Ground-state bootstrap of an anharmonic well in a magnetic field

A spinless particle of unit mass and charge moves in ℝ², with ħ = 1, in a uniform field B = 2 across the plane. H = ½(p − A)² + V, with A = ½B(−y, x) and
  V = 0.5(x² + y²) + 0.5(x²y − y³/3) + 0.25(x⁴ + y⁴).
Bound the ground energy E₀ on both sides.

Bounds, including those on V and trial energies, are rounded outwards (lower ones down, upper ones up). Widths, growth factors and percentages come from the printed numbers, and keep two significant digits.

Expanded,
  H = 0.5p_x² + 0.5p_y² − xp_y + yp_x + 0.25x⁴ + 0.25y⁴ + 0.5x²y − (1/6)y³ + x² + y².
Means are averaged over the symmetry x → −x with complex conjugation. The equations of motion are
  i[H, x] = p_x + y
  i[H, y] = p_y − x
  i[H, p_x] = p_y − x³ − xy − 2x
  i[H, p_y] = −p_x − y³ − 0.5x² + 0.5y² − 2y
and stationarity gives
  O = x: ⟨p_x⟩ + ⟨y⟩ = 0
  O = p_y: −⟨p_x⟩ − ⟨y³⟩ − 0.5⟨x²⟩ + 0.5⟨y²⟩ − 2⟨y⟩ = 0
  O = xy: ⟨xp_y⟩ + ⟨yp_x⟩ − ⟨x²⟩ + ⟨y²⟩ = 0
  O = xp_x: ⟨p_x²⟩ + ⟨xp_y⟩ + ⟨yp_x⟩ − ⟨x⁴⟩ − ⟨x²y⟩ − 2⟨x²⟩ = 0
  O = yp_y: ⟨p_y²⟩ − ⟨xp_y⟩ − ⟨yp_x⟩ − ⟨y⁴⟩ − 0.5⟨x²y⟩ + 0.5⟨y³⟩ − 2⟨y²⟩ = 0
No operator lowers the ground energy, so ⟨O†[H, O]⟩ ≥ 0:
  O = x − iy: −⟨xp_y⟩ + ⟨yp_x⟩ + ⟨x²⟩ + ⟨y²⟩ + 1 ≥ 0
  O = p_x + ip_y: −⟨p_x²⟩ − ⟨p_y²⟩ + ⟨x³p_y⟩ − ⟨y³p_x⟩ − 0.5⟨x²p_x⟩ + ⟨xyp_y⟩ + 0.5⟨y²p_x⟩ + 2⟨xp_y⟩ − 2⟨yp_x⟩ + 1.5⟨x²⟩ + 1.5⟨y²⟩ + 2 ≥ 0
  O = p_x − ip_y: ⟨p_x²⟩ + ⟨p_y²⟩ − ⟨x³p_y⟩ + ⟨y³p_x⟩ + 0.5⟨x²p_x⟩ − ⟨xyp_y⟩ − 0.5⟨y²p_x⟩ − 2⟨xp_y⟩ + 2⟨yp_x⟩ + 1.5⟨x²⟩ + 1.5⟨y²⟩ + 2 ≥ 0
  O = p_x − ix: −⟨p_x²⟩ + ⟨xp_y⟩ − ⟨yp_x⟩ − ⟨x⁴⟩ − ⟨x²y⟩ − 0.5⟨x²⟩ + 0.5⟨y⟩ + 1.5 ≥ 0
  O = p_y − iy: −⟨p_y²⟩ + ⟨xp_y⟩ − ⟨yp_x⟩ − ⟨y⁴⟩ − 0.5⟨x²y⟩ + 0.5⟨y³⟩ − 0.5⟨y²⟩ − 0.5⟨y⟩ + 1.5 ≥ 0
Products of x and p are Weyl-ordered.

The lowest Landau level and V ≥ −0.001, which a sum of squares proves, give E₀ ≥ 0.999. With mixed moments, H equals 1.46 + v†Gv, where the positive pivots of G's Gaussian elimination show that it is a sum of squares:
  v = (ip_y, p_x, y², x², y, ix, 1), G = [0.5, 0.33, −0.05, 0.16, 0.76, −0.5, −0.036; 0.33, 0.5, 0, 0, 0.5, −0.76, 0; −0.05, 0, 0.25, 0, −1/12, 0, −0.082; 0.16, 0, 0, 0.25, 0.25, 0, −0.082; 0.76, 0.5, −1/12, 0.25, 1.164, −0.76, −0.05; −0.5, −0.76, 0, 0, −0.76, 1.164, 0; −0.036, 0, −0.082, −0.082, −0.05, 0, 0.06], pivots ≈ 0.50, 0.28, 0.24, 0.16, 0.0083, 0.0081, 0.0035
So E₀ ≥ 1.46.

By themselves, squares O†O with O above weight 2 add nothing, since their leading terms can't cancel. They count in the rows that impose both ⟨O†O⟩ ≥ 0 and ⟨O†[H, O]⟩ ≥ 0. The weights are 1 for x and y and 2 for each momentum. The table has the least and greatest ⟨H⟩ that the constraints allow, for all O up to a weight, from exactly checked semidefinite duals. The width between them is relative to E₀ − min V ≈ 1.56.

constraints | free moments | lower | upper | width | seconds
squares only | 16 | 1.471 | none | — | 0.01
both, weight 2 | 13 | 1.471 | 1.77 | 0.19 | 0.03
both, weight 3 | 27 | 1.55995 | 1.5656 | 0.0036 | 0.05
both, weight 4 | 43 | 1.5604226 | 1.560452 | 1.9×10⁻⁵ | 0.2
both, weight 5 | 70 | 1.56042422 | 1.56042426 | 2.6×10⁻⁸ | 2

A trial state with 46 oscillator states a mode gives E₀ ≤ 1.56042423. With constraints left out at weight 3, each bound's distance from the opposite end of the best interval, [1.56042422, 1.56042423], grows by the factor in brackets:

restriction | lower | upper
momenta appear in no product | 1.5557 (×10) | 1.73 (×33)
no O above weight 2 mixes variables | 1.5592 (×2.6) | 1.5700 (×1.9)
⟨O†[H, O]⟩ ≥ 0 only to weight 2, stationarity kept | 1.471 (×190) | 1.77 (×40)
⟨O†O⟩ only to weight 2 | 1.471 (×190) | 1.75 (×37)

With ⟨H⟩ at most the trial state's energy, the constraints bound other means, beside uncertified values.

mean of | certified at weight 3 | an optimum with squares only
L = xp_y − yp_x | [0.0048, 0.0076] | 0 within 10⁻⁴
x² + y² | [0.5995, 0.6021] | 0.66
y | [−0.0087, −0.0055] | 0 within 10⁻⁴
x² − y² | [−0.0013, 0.0025] | 0 within 10⁻⁴
(x² + y²)² | [0.700, 0.712] | 0.43

The trial states (x + iy)ᵐ exp(−(x² + y²)/4v) have energies
  m = 0: 0.25/v + 2v + 1.5v² ≤ 1.569 at v = 0.29
  m = 1: 0.5/v − 1 + 4v + 4.5v² ≤ 2.259 at v = 0.28
At B = 0, weight 3 and a trial state put the ground energy in [1.2348, 1.2361], so the diamagnetic shift is in [0.32432, 0.32563]. Keeping the zero-field state adds B²⟨x² + y²⟩/8 ≈ 0.3593, which is 10% above the shift's upper bound. In other fields, at weight 3:

B | E₀ | ⟨xp_y − yp_x⟩
1 | [1.3220, 1.3309] | [0.0011, 0.0096]
3 | [1.9008, 1.9041] | [0.0055, 0.0139]
4 | [2.3028, 2.3048] | [0.0061, 0.0136]